Certifying the spin gap of butalene in the Pariser–Parr–Pople model

The molecule is C₆H₄, with the SMILES C1=CC2=C1C=C2. Its six carbons, numbered in that order, have one π orbital each, and the seven bonds are 1–2–3–4–5–6, 1–4 and 3–6. The Hamiltonian is H = −t Σ hᵢⱼ + U Σ nᵢ↑nᵢ↓ + Σ Vᵢⱼ(nᵢ − 1)(nⱼ − 1), where hᵢⱼ = Σσ (c†ᵢσ cⱼσ + h.c.) hops along a bond. Here t = 2.4 eV and U = 8 eV. The geometry is idealized as flat, with bonds of 1.4 Å and regular rings. The last sum has each pair of atoms once. At r Å apart, Vᵢⱼ is the screened form U/(2√(1 + 0.6117r²)) rounded to 0.01 eV, which at the shortest distances gives 2.70 eV at 1.40 Å, 2.17 eV at 1.98 Å and 1.66 eV at 2.80 Å.

For six π electrons in this finite lattice model, E(S) is the lowest energy with total spin S. Which spin lies lowest, and by how much?

Bounds are rounded outwards (lower ones down, upper ones up, after a tiny safety margin that can shift even round values). Gaps and percentages come from the rounded numbers.

The Hückel levels are ±5.794, ±2.400 and ±0.994 eV, so six free electrons close a shell below a gap of 1.988 eV. Atom by atom, the frontier orbitals are (0.35, −0.35, −0.50, 0.50, 0.35, −0.35) at −0.994 eV and (0.35, 0.35, −0.50, −0.50, 0.35, 0.35) at 0.994 eV. Atoms 1, 3 and 5 form one sublattice, against three in the other, so Ovchinnikov's rule suggests S = 0.

S | multiplets | free electrons | E(S) ≤ (numerical eigenvector)
0 | 175 | −18.38 | −11.748
1 | 189 | −16.39 | −10.519
2 | 35 | −11.59 | −7.588
3 | 1 | 0.00 | 0.001

The trial states suggest Δ = E(1) − E(0) ≈ 1.229 eV, but a positive lower bound on Δ needs a lower bound on E(1) above −11.748 eV. We minimize ⟨H⟩ over moments for which ⟨A†B⟩ is a positive semidefinite matrix, and verify the dual solution in interval arithmetic. The sector enters as ⟨A†Z⟩ = 0 for Z = Σnᵢ − 6 and the total Sᶻ − S and S⁺, which annihilate a multiplet's top state. Moments are averaged over particle–hole conjugation and the four permutations of the atoms that preserve H. Rung 0 draws A and B from 1, cᵢσ, nᵢ, nᵢ↑nᵢ↓, cᵢ↑cᵢ↓ and the spins Sᵢ, and each later rung adds a family, all together with adjoints, spin-rotated images and i ↔ j.

rung | added | moments | seconds | E(0) ≥ | E(1) ≥ | Δ ≥ | Δ ≤
0 | – | 30 and 48 | 0.1 | −18.377 | −16.389 | −4.641 | 7.858
1 | nᵢ↓cᵢ↑ on the 6 atoms | 37 and 62 | 0.1 | −13.202 | −11.865 | −0.117 | 2.683
2 | c†c and cc on all 15 pairs (the D, Q and G conditions) | 91 and 191 | 0.5 | −11.936 | −10.605 | 1.143 | 1.417
3 | Sᶻᵢcⱼ↑ + S⁻ᵢcⱼ↓ on the 7 bonds | 111 and 227 | 0.6 | −11.914 | −10.592 | 1.156 | 1.395
4 | nᵢcⱼ↑ on the 7 bonds | 142 and 289 | 0.6 | −11.894 | −10.574 | 1.174 | 1.375
5 | c†ⱼ↓cᵢ↑cᵢ↓ on the 7 bonds | 184 and 372 | 1.0 | −11.839 | −10.567 | 1.181 | 1.320
6 | Sᶻᵢcₖ↑ + S⁻ᵢcₖ↓ on the 6 pairs i, k two bonds apart | 223 and 462 | 1.4 | −11.818 | −10.559 | 1.189 | 1.299
7 | the spin-½ parts of c†cc, one factor per atom, on the 10 connected triples | 373 and 853 | 12 | −11.764 | −10.532 | 1.216 | 1.245

Rung 2 is the first to prove Δ > 0, and the last bracket is 2.4% as wide as the expected gap. For the other spins, rung 1 without the condition on S⁺ gives E(S) ≥ −8.353 eV for all S ≥ 2. So the ground state is a singlet, as the sublattice count suggested, and these bounds put every other spin at least 1.216 eV higher. Here the sectors are small enough for verified Cholesky factorizations of H − E. With the numerical eigenvectors they give −11.7483 ≤ E(0) ≤ −11.7482 eV and −10.5191 ≤ E(1) ≤ −10.5190 eV, so 1.2291 ≤ Δ ≤ 1.2293 eV. The differences of each rung's two lower bounds, 1.337, 1.331, 1.322, 1.320, 1.272, 1.259 and 1.232 eV from rung 1 on, are only estimates. At rung 7, a rotation-invariant mixture with only ⟨S²⟩ ≥ 2 has 373 moments and gives E(1) ≥ −10.695 eV, a loss of 0.163 eV. Keeping Sᶻ = 1 but dropping the condition on S⁺ gives −10.532 eV, with no loss at these digits.

Some uncertified moments at rung 7, beside the symmetry-averaged trial states', are:

moment | S = 0, optimum | S = 0, trial | S = 1, optimum | S = 1, trial
⟨Sᶻ₁⟩ | 0.000 | 0.000 | 0.121 | 0.119
⟨Sᶻ₃⟩ | 0.000 | 0.000 | 0.259 | 0.262
⟨h₁₂⟩ | 0.968 | 0.971 | 1.300 | 1.311
⟨h₁₄⟩ | 1.218 | 1.222 | 0.712 | 0.709
⟨h₃₄⟩ | 0.161 | 0.154 | 0.793 | 0.793
electrons per orbital at −2.400 | 1.864 | 1.867 | 1.819 | 1.824
electrons per orbital at −0.994 | 1.769 | 1.774 | 1.064 | 1.060
electrons per orbital at 0.994 | 0.231 | 0.226 | 0.936 | 0.940
electrons per orbital at 2.400 | 0.136 | 0.133 | 0.181 | 0.176

For the plain Hubbard model on the same graph, in units of t, the first rungs give these lower bounds on Δ.

model | E(0) ≤ | E(1) ≤ | difference | rung 1 | rung 2 | rung 3 | rung 4 | rung 5 | rung 6 | rung 7
Hubbard, U = 1t | −6.281 | −5.615 | 0.666 | 0.559 | 0.660 | 0.661 | 0.662 | 0.663 | 0.663 | 0.665
Hubbard, U = 2t | −5.159 | −4.616 | 0.543 | 0.251 | 0.516 | 0.521 | 0.525 | 0.528 | 0.531 | 0.539
Hubbard, U = 4t | −3.619 | −3.222 | 0.397 | −0.116 | 0.304 | 0.325 | 0.340 | 0.344 | 0.352 | 0.376